Inner projections for two charged anyons with statistics parameter 1/4 in a trap

Two anyons in a plane gain the phase exp(iπα), α = 1/4, on exchange, and their wavefunction vanishes at contact. They have H = ½(p₁² + p₂² + r₁² + r₂²) + V in oscillator units, with V = 8/r at distance r. E is the lowest level with relative angular momentum −2 + α and an unexcited centre of mass.

Bounds are rounded outwards (lower ones down, upper ones up). Gaps come from the printed numbers.

Write the state as f(r) times the free r^(7/4) exp(−r²/4). On f, H = 15/4 + K + V, and means ⟨…⟩ have the weight r^(9/2) exp(−r²/2). Here Krᵏ = k rᵏ − k(k + 7/2) rᵏ⁻², so Kr = −(9/2)/r + r and Kr² = −11 + 2r². Its levels are 0, 2, 4, 6, … ⟨Krᵏ⟩ = 0 and ⟨r⟩ = μ = √2 Γ(13/4)/Γ(11/4) ≈ 2.241535 give ⟨r⁻¹⟩ = (2/9)μ, ⟨r²⟩ = 11/2, ⟨r³⟩ = (13/2)μ, ⟨r⁴⟩ = 165/4 and ⟨r⁵⟩ = (221/4)μ.

Schwarz's inequality gives V ≥ |g⟩⟨g|/⟨g²/V⟩ for any g. Choosing g = (K − ε)f makes this weaker repulsion solvable: it lifts as many of K's levels above ε as the quadratic form G = ⟨fg⟩ + ⟨g²/V⟩ has negative directions. Try f = 1 + (16/9)r, with Kf = −8/r + (16/9)r and 1/V = r/8:
⟨f²⟩ = ⟨1 + (32/9)r + (256/81)r²⟩ = 1 + (32/9)μ + 1408/81 = 1489/81 + (32/9)μ
⟨f Kf⟩ = ⟨−8/r − 128/9 + (16/9)r + (256/81)r²⟩ = −(16/9)μ − 128/9 + (16/9)μ + 1408/81 = 256/81
⟨rf²⟩ = ⟨r + (32/9)r² + (256/81)r³⟩ = μ + 176/9 + (1664/81)μ = 176/9 + (1745/81)μ
⟨rf Kf⟩ = ⟨−8 − (128/9)r + (16/9)r² + (256/81)r³⟩ = −8 − (128/9)μ + 88/9 + (1664/81)μ = 16/9 + (512/81)μ
⟨r(Kf)²⟩ = ⟨64/r − (256/9)r + (256/81)r³⟩ = (128/9)μ − (256/9)μ + (1664/81)μ = (512/81)μ.
So G ≈ 4.9316 − 30.339ε + 8.4807ε², negative from 0.171 to 3.407. K's next level is 2, so this proves only E − 15/4 ≥ 2. This f has the exact cusp, so (K + V)f = 128/9 + (16/9)r, with mean 3.50116 and variance 0.378. Temple's bound would need a mean below the free level 2.

At ε = 3.347, two levels must be lifted:
f = 1 + 0.31r − 0.25r²
g = −1.395/r − 0.597 − 0.72757r + 0.33675r²
⟨fg⟩ ≈ −0.8574
⟨g²/V⟩ ≈ 0.4100;
f = 1 − 0.19r + 1.4r²
g = 0.855/r − 18.747 + 0.44593r − 1.8858r²
⟨fg⟩ ≈ ⟨0.855/r − 18.9095 + 5.20486r − 28.2163r² + 0.982604r³ − 2.64012r⁴⟩ ≈ −256.595
⟨g²/V⟩ ≈ ⟨0.0913781/r − 4.00717 + 44.0266r − 2.49305r² + 8.86313r³ − 0.210234r⁴ + 0.44453r⁵⟩ ≈ 256.530.
G ≈ [[−0.4474, 0.00757], [0.00757, −0.065]] is negative definite, so E − 15/4 ≥ 3.347. Bazley's projection on 1, 2, 4, 8 and 16 of K's eigenfunctions gives 2.000, 3.34771, 3.348162, 3.348220 and 3.348250.

Building f from the first n of 1, r, r², …, with Rayleigh–Ritz in the same, encloses E − 15/4. Gaps are relative to V's shift of this level, about 3.35.
n | lower | upper | gap | time
2 | 3.326 | 3.396 | 2.1% | 9 ms
3 | 3.3477 | 3.3492 | 0.045% | 10 ms
4 | 3.3482608 | 3.3482626 | 5.4×10⁻⁵% | 10 ms
6 | 3.34826188099 | 3.34826188104 | 1.5×10⁻⁹% | 20 ms
So 7.09826188099 ≤ E ≤ 7.09826188104.